Be³⁺ in a spherical cavity with a screening cloud: Temple and Lehmann bounds

In atomic units, H = −½∇² − 4/r + 9 − 12r² acts in the 3D continuum region r < 0.5, with ψ = 0 at r = 0.5. The terms after the first two are the potential of a uniform cloud of charge −3 that fills the ball. Enclose E, the lowest level with ℓ = 0. Levels are counted within that sector.

Bounds, including intermediate ones, are rounded outwards (lower ones down, upper ones up). Gaps and percentages come from the printed numbers.

If E < ρ ≤ E₂, the second level, then (H − E)(H − ρ) ≥ 0. That gives Temple's E ≥ ⟨H⟩ − variance/(ρ − ⟨H⟩) whenever ⟨H⟩ < ρ. The terms 9 − 12r² are at least 6. Removing the wall at r = 0.5 lowers every level, to the Coulomb level n = 2, so E₂ ≥ −4²/(2·2²) + 6 = 4.000. A share 0.32 of the kinetic energy holds −4/r above its level n = 1, −8/0.32. The other 0.68 sees the empty cavity, whose second level exceeds 78.95, so E₂ ≥ 0.68·78.95 − 8/0.32 + 6 ≥ 34.68. The tangent 4/r ≤ (1/8)/r² + 32 turns the empty cavity's Bessel order 1/2 into 0. That function's second positive zero exceeds 5.52, so E₂ ≥ 5.52²/0.5 − 32 + 6 ≥ 34.94. Rounding down, take ρ = 34.

Put r = ½x and write the radial function as f(x). On 0 < x < 1,
  Hf = [−2x f″ − 4f′ − (8 − 9x + 3x³)f]/x.
The measure is x² dx, and f needs f(1) = 0. The first three basis functions are
  f₁ = 1 − x,  Hf₁ = −4/x + 17 − 9x − 3x² + 3x³
  f₂ = x − x²,  Hf₂ = −4/x + 4 + 17x − 9x² − 3x³ + 3x⁴
  f₃ = x² − x³,  Hf₃ = −12 + 16x + 17x² − 9x³ − 3x⁴ + 3x⁵
i, j | ⟨fᵢ, fⱼ⟩ | ⟨fᵢ, Hfⱼ⟩ | ⟨Hfᵢ, Hfⱼ⟩
1, 1 | 1/30 | 19/70 | 601/84
1, 2 | 1/60 | 167/840 | 2719/280
2, 2 | 1/105 | 29/140 | 11663/770
1, 3 | 1/105 | 59/420 | 20161/2310
2, 3 | 1/168 | 71/420 | 141487/9240
3, 3 | 1/252 | 709/4620 | 369969/20020

Alone, f₁ has ⟨H⟩ = 57/7 ≈ 8.14 and variance 148.34. Subtracting 148.34/25.86 ≈ 5.74 gives E ≥ 2.40.
The 2×2 secular equation 28ε² − 2020ε + 11783 = 0 has roots 6.4012 and 65.742 (rounded up), so E ≤ 6.4012. Lehmann's vector, which maximizes the Temple bound, is near
  f = 5f₁ − 3f₂ = 5 − 8x + 3x²,
  Hf = −8/x + 73 − 96x + 12x² + 24x³ − 9x⁴,
with ⟨H⟩ = 141/22 ≈ 6.409 and variance 15.88. Subtracting 15.88/27.59 ≈ 0.576 gives E ≥ 5.833.
The 3×3 secular equation 22ε³ − 5458ε² + 281639ε − 1571985 = 0 has roots 6.3409, 63.066 and 178.69 (rounded up), so E ≤ 6.3409. Lehmann's vector is near
  f = 16f₁ − 15f₂ + 5f₃ = 16 − 31x + 20x² − 5x³,
  Hf = −4/x + 152 − 319x + 172x² + 48x³ − 60x⁴ + 15x⁵,
with ⟨H⟩ = 74913/11803 ≈ 6.3469 and variance 0.8339. Subtracting 0.8339/27.65 ≈ 0.0302 gives E ≥ 6.3167.

More polynomials close the gap, which is given relative to Δ = E₂ − E ≈ 54.9:
functions | Ritz upper | Temple with Ritz's vector | Lehmann lower | gap/Δ | seconds
1 | 8.2 | 2.4 | 2.4 | 0.11 | 0.002
2 | 6.41 | 5.79 | 5.84 | 0.010 | 0.002
3 | 6.341 | 6.302 | 6.317 | 4.4e-4 | 0.004
4 | 6.33914 | 6.33886 | 6.33898 | 2.9e-6 | 0.005
6 | 6.339127165 | 6.339127060 | 6.339127117 | 8.7e-10 | 0.008

The lower bound that each floor gives, with three functions (the last is min Hψ/ψ for a polynomial with one node):
floor | ρ | Lehmann
free atom | 4 | no bound
shared kinetic energy | 34.68 | 6.3181
inverse-square tangent | 34.94 | 6.3184
local energy | 61.2 | 6.3387
At ρ = 34, raising the lower bound from 6.317 to 6.339127117 closes 92% of the 3-function gap.

Local-energy bounds on the same level with ∂ψ/∂r = −σψ at r = 0.5:
σ | lower | upper
0 | −5.787 | −5.786
2 | −2.247 | −2.246
20 | 4.366 | 4.367
∞ (ψ = 0) | 6.339 | 6.340
The level crosses zero between σ = 2 and 20.